Electrons at fillings 1/4, 4/11 and 5/7 of graphene's N = 2 Landau level, above a metal gate

Spin-polarized electrons on the infinite plane are confined to graphene's N = 2 Landau level, with ν particles per flux quantum. Lengths are in magnetic lengths ℓ, and energies in e²/ℓ. A metal plane at distance 6 gives each charge an opposite image. The pair potential is v(r) = 1/r − 1/√(r² + 144), with transform v̂(k) = 2π(1 − exp(−12k))/k. The level's form factor is F = 1 − (3/4)x + (1/16)x², with x = k². We bound ε, the least interaction energy per particle less the uniform mean field, in this projected model.

Bounds are rounded outwards: lower ones and their terms down, and upper ones (the trial states' energies) up. Gaps and percentages come from the printed numbers.

The guiding centres Rⱼ have a structure factor s = ⟨|Σⱼ exp(ik·Rⱼ)|²⟩/N ≥ 0, averaged over angles and without the mean density's peak. Write x = k² and [f] = ∫s f exp(−x/2) dx. A particle has on average aₘ = 2ν − 2(−1)ᵐ + [Lₘ] ≥ 0 partners of relative angular momentum m, with Laguerre's Lₘ(x). The statistics make aₘ = 0 for even m. Pairs of holes can't be negative in number either, so aₘ ≥ 8 − 4/ν for odd m. With U = (1 − (3/4)x + (1/16)x²)² v̂/(4π), ε = ε₀ + [U]/2, where ε₀ = −½∫U exp(−x/2) dx = −0.31437, rounded down. Since s ≥ 0, any W ≤ U has [W] ≤ [U]. A certificate is a W whose moment the constraints bound from below. Interval arithmetic proves each inequality for all x > 0.

Those are the pair constraints. For three-fermion operators O, ⟨O†O + OO†⟩ ≥ 0 gives matrix conditions on the same unknowns. T2 is for a pair with odd m and a hole with angular momentum j about it, up to some m + j. Its diagonal is aₘ/4 + [ψ] ≥ 1, where ψ = 2(i!/(i + l)!) xˡ Lᵢ⁽ˡ⁾(x)² exp(−x/2), i = min(m, j) and l = |m − j|. T1 is for three particles, up to some total angular momentum, and starts with 3a₁ + a₃ ≥ 16 − 16/(3ν).

ν = 1/4.
W = 0.0717L₀ + 0.0465L₂ + 0.0417L₃ + 0.0217L₄ + 0.0034L₅ = 0.185 − 0.3219x + 0.3358x²/2 − 0.1625x³/6 + 0.0387x⁴/24 − 0.0034x⁵/120 ≤ U

x | 0.5 | 1 | 1.8 | 4 | 6.4 | 10 | 15.1
U | 0.2901 | 0.0488 | 0.0081 | 0.2500 | 0.3039 | 0.0099 | 1.983
W | 0.0627 | 0.0055 | 0.0080 | 0.2343 | 0.3034 | −0.0357 | 1.950

So [W] = 0.1896 − 0.37ν + 0.0417a₃ + 0.0034a₅, and ε ≥ −0.31437 + 0.04855 = −0.26582.

ν = 4/11.
W = 0.0688L₀ + 0.0445L₂ + 0.039L₃ + 0.0198L₄ + 0.0025L₅ = 0.1746 − 0.2977x + 0.3053x²/2 − 0.1432x³/6 + 0.0323x⁴/24 − 0.0025x⁵/120 ≤ U

x | 0.5 | 1 | 1.7 | 4 | 7.3 | 10 | 16.9
U | 0.2901 | 0.0488 | 0.0034 | 0.2500 | 0.2424 | 0.0099 | 4.639
W | 0.0610 | 0.0070 | 0.0034 | 0.2219 | 0.2416 | −0.0291 | 4.605

So [W] = 0.1832 − 0.3492ν + 0.039a₃ + 0.0025a₅, and ε ≥ −0.31437 + 0.02810 = −0.28627.

ν = 5/7.
W = 0.0711L₀ + 0.046L₂ + 0.0411L₃ + 0.0212L₄ + 0.0031L₅ = 0.1825 − 0.3156x + 0.3275x²/2 − 0.1569x³/6 + 0.0367x⁴/24 − 0.0031x⁵/120 ≤ U

x | 0.5 | 1 | 1.8 | 4 | 6.7 | 10 | 15.5
U | 0.2901 | 0.0488 | 0.0081 | 0.2500 | 0.2872 | 0.0099 | 2.448
W | 0.0625 | 0.0060 | 0.0080 | 0.2315 | 0.2864 | −0.0402 | 2.404

So [W] ≥ 0.03356 + 0.0411(a₃ − 12/5) + 0.0031(a₅ − 12/5), and ε ≥ −0.31437 + 0.01678 = −0.29759.

Upper bounds come from Hartree–Fock states. Uniform occupation gives νε₀, and each density wave adds its direct energy less its exchange. One crystal that converged poorly is left out.

State | ν = 1/4 | ν = 4/11 | ν = 5/7
uniform occupation | −0.0785 | −0.1143 | −0.2245
stripes | −0.2107 (period 5.5) | −0.2363 (period 5.5) | −0.2764 (period 5.5)
triangular Wigner crystal | −0.2293 | −0.2239 | −0.2796 (of holes)
triangular crystal of 2-particle bubbles | −0.2220 | −0.2493 | −0.2828 (of holes)
triangular crystal of 3-particle bubbles | −0.1690 | −0.2315 | −0.2664 (of holes)
triangular crystal of 4-particle bubbles | – | −0.2010 | −0.2468 (of holes)

Optimized lower bounds follow, first from the pair constraints up to a given m, and last with one group of them left out.

Constraints | ν = 1/4 | ν = 4/11 | ν = 5/7 | Time
s ≥ 0 alone | −0.3144 | −0.3144 | −0.3144 | –
m ≤ 1 | −0.3144 | −0.3144 | −0.3144 | 0.03 s
m ≤ 3 | −0.2961 | −0.3056 | −0.3084 | 0.04 s
m ≤ 5 | −0.2656 | −0.2862 | −0.2975 | 0.07 s
m ≤ 7 | −0.2656 | −0.2854 | −0.2975 | 0.08 s
m ≤ 11 | −0.2653 | −0.2850 | −0.2974 | 0.08 s
m ≤ 15 | −0.2648 | −0.2847 | −0.2973 | 0.1 s
m ≤ 19 | −0.2648 | −0.2845 | −0.2972 | 0.2 s
pairs and T1 to 15 | −0.2648 | −0.2844 | −0.2972 | 0.3 s
pairs and T2 to 4 | −0.2648 | −0.2845 | −0.2972 | 0.1 s
pairs and T2 to 10 | −0.2620 | −0.2790 | −0.2959 | 0.6 s
pairs and T1 to 15 and T2 to 16 | −0.2570 | −0.2761 | −0.2939 | 1.4 s
m ≤ 19 without the statistics' zeros | −0.2650 | −0.2860 | −0.2974 | –
m ≤ 19 without aₘ ≥ 0 | −0.3122 | −0.3126 | −0.2972 | –
m ≤ 19 without hole pairs | – | – | −0.3136 | –

With gaps relative to the best trial state's gain over uniform occupation:
At ν = 1/4, −0.2570 ≤ ε ≤ −0.2293 (18%); T1 and T2 close 22% of the gap that pairs leave.
At ν = 4/11, −0.2761 ≤ ε ≤ −0.2493 (20%); T1 and T2 close 24% of the gap that pairs leave.
At ν = 5/7, −0.2939 ≤ ε ≤ −0.2828 (19%); T1 and T2 close 23% of the gap that pairs leave.

The first amplitudes at the relaxations' optima are uncertified, and 0 means under 0.0005.

m | 1 | 3 | 5 | 7
pseudopotential Vₘ | 0.320 | 0.268 | 0.168 | 0.124
ν = 1/4: aₘ with pair constraints | 0.11 | 0 | 0 | 5.50
with T1 and T2 | 0.25 | 0 | 1.03 | 1.30
in the best trial state | 0.06 | 0.53 | 1.43 | 1.78
ν = 4/11: aₘ with pair constraints | 1.00 | 0 | 0.62 | 5.38
with T1 and T2 | 1.04 | 0 | 2.04 | 1.56
in the best trial state | 1.08 | 0.58 | 1.38 | 1.85
ν = 5/7: aₘ with pair constraints | 2.57 | 2.40 | 2.40 | 4.62
with T1 and T2 | 2.61 | 2.40 | 2.91 | 2.98
in the best trial state | 2.80 | 2.46 | 2.64 | 2.87